Randomly cut springs in a harmonic dice lattice: the zero-point energy

Atoms of mass 1 (A) and 2 (B) on the infinite dice lattice (a triangular array of A sites, with a B site in every triangle joined to its corners) have one displacement x each. An A site (1/3 of all) has 6 neighbours, and a B site has 3 neighbours. A bond costs ½K(x_i − x_j)², with K = 1. Independently, with probability 1/2, each bond is removed.
Bound the quantum ground-state energy per atom, e, with ħ = 1.

Bounds and ranges, including those in percent, are rounded outwards (lower ends down, upper ends up). Gaps and other percentages come from the printed bounds.

Let ξ = 1 or 0 be the factor on a bond's stiffness, so that ξ_k = ⟨ξᵏ⟩ = 1/2 for every k ≥ 1. With D the force-constant matrix in mass-weighted coordinates, e = ½ tr √D per atom. This is 0.786422 to 0.786443 if every ξ = 1, and 0 if every ξ = 0. It is jointly concave in the ξ's and, as a trace norm, jointly convex in their square roots. By Jensen's inequality, the uniform crystal with ξ = 1/2 gives e ≤ 0.557, and that with ξ = 1/4 = ⟨√ξ⟩² gives e ≥ 0.393. The latter is also the energy of two pure domains, up to rounding.

At most μ₀ = 1 mode per atom can have ω > 0. The moments μ_k = tr Dᵏ per atom are sums over closed walks on the springs. Staying on one has the weight K(1/m_i + 1/m_j), and stepping to another at the same atom ±K/m. Using one bond j times brings a factor ξ_j:
μ₁ = 3ξ₁ = 3/2
μ₂ = (9/2)ξ₂ + 11ξ₁² = 5
μ₃ = (27/4)ξ₃ + (99/2)ξ₁ξ₂ + (81/2)ξ₁³ = 333/16
μ₄ = (81/8)ξ₄ + 99ξ₁ξ₃ + (239/4)ξ₂² + (687/2)ξ₁²ξ₂ + 122ξ₁⁴ = 1525/16
μ₅ = (243/16)ξ₅ + (1485/8)ξ₁ξ₄ + (525/2)ξ₂ξ₃ + (1665/2)ξ₁²ξ₃ + (8265/8)ξ₁ξ₂² + (3255/2)ξ₁³ξ₂ + (525/2)ξ₁⁵ = 1851/4

Now 2e sums ω over the modes, and μ_k sums ω²ᵏ. By Hölder's inequality, e ≤ ½√(μ₀μ₁) ≤ 0.6124 and e ≥ ½√(μ₁³/μ₂) ≥ 0.4107. Polynomials that are nonnegative for ω ≥ 0 and have no odd power beyond ω, summed over the modes, do better:
(ω − 1)²(ω − 2)²(ω² + 6ω + 11) = ω⁶ − 12ω⁴ + 75ω² − 108ω + 44 ≥ 0, so 216e ≤ 44μ₀ + 75μ₁ − 12μ₂ + μ₃, or e ≤ 0.5432.
ω(ω − 1.5)²(ω − 2)²(244ω³ + 1708ω² + 4309ω + 4116) = 244ω⁸ − 3194ω⁶ + 16155.25ω⁴ − 47655ω² + 37044ω ≥ 0, so 74088e ≥ 47655μ₁ − 16155.25μ₂ + 3194μ₃ − 244μ₄, or e ≥ 0.4579.

Such polynomials with n double roots need the moments up to μ_2n, and the best roots are Gauss nodes. The moments are exact, from an expansion in the fluctuations of ξ with the listed number of terms.
n | μ_2n/μ_(2n−1) | terms | e ≥ | e ≤ | gap/upper bound | seconds from n − 1 to n
2 | 4.58 | 272 | 0.465 | 0.537 | 13% | 0.002
3 | 5.07 | 2165 | 0.484 | 0.524 | 7.6% | 0.004
4 | 5.42 | 16463 | 0.4912 | 0.5167 | 4.9% | 0.03
5 | 5.68 | 121031 | 0.4945 | 0.5125 | 3.5% | 0.2
6 | 5.88 | 870921 | 0.4968 | 0.5102 | 2.6% | 2
In all, 0.4968 ≤ e ≤ 0.5102.

The random mixture lies 26.3% to 29.8% above two pure domains. At other probabilities, with n = 5:
probability | μ₁ | μ₂ | e ≥ | e ≤ | excess over domains
0.1 | 2.7 | 12.96 | 0.7372 | 0.7406 | 4.1% to 4.7%
0.25 | 2.25 | 9.5625 | 0.6577 | 0.6642 | 11.5% to 12.7%
0.75 | 0.75 | 1.8125 | 0.27790 | 0.28055 | 41.3% to 42.7%
0.9 | 0.3 | 0.56 | 0.118096 | 0.118229 | 50.1% to 50.4%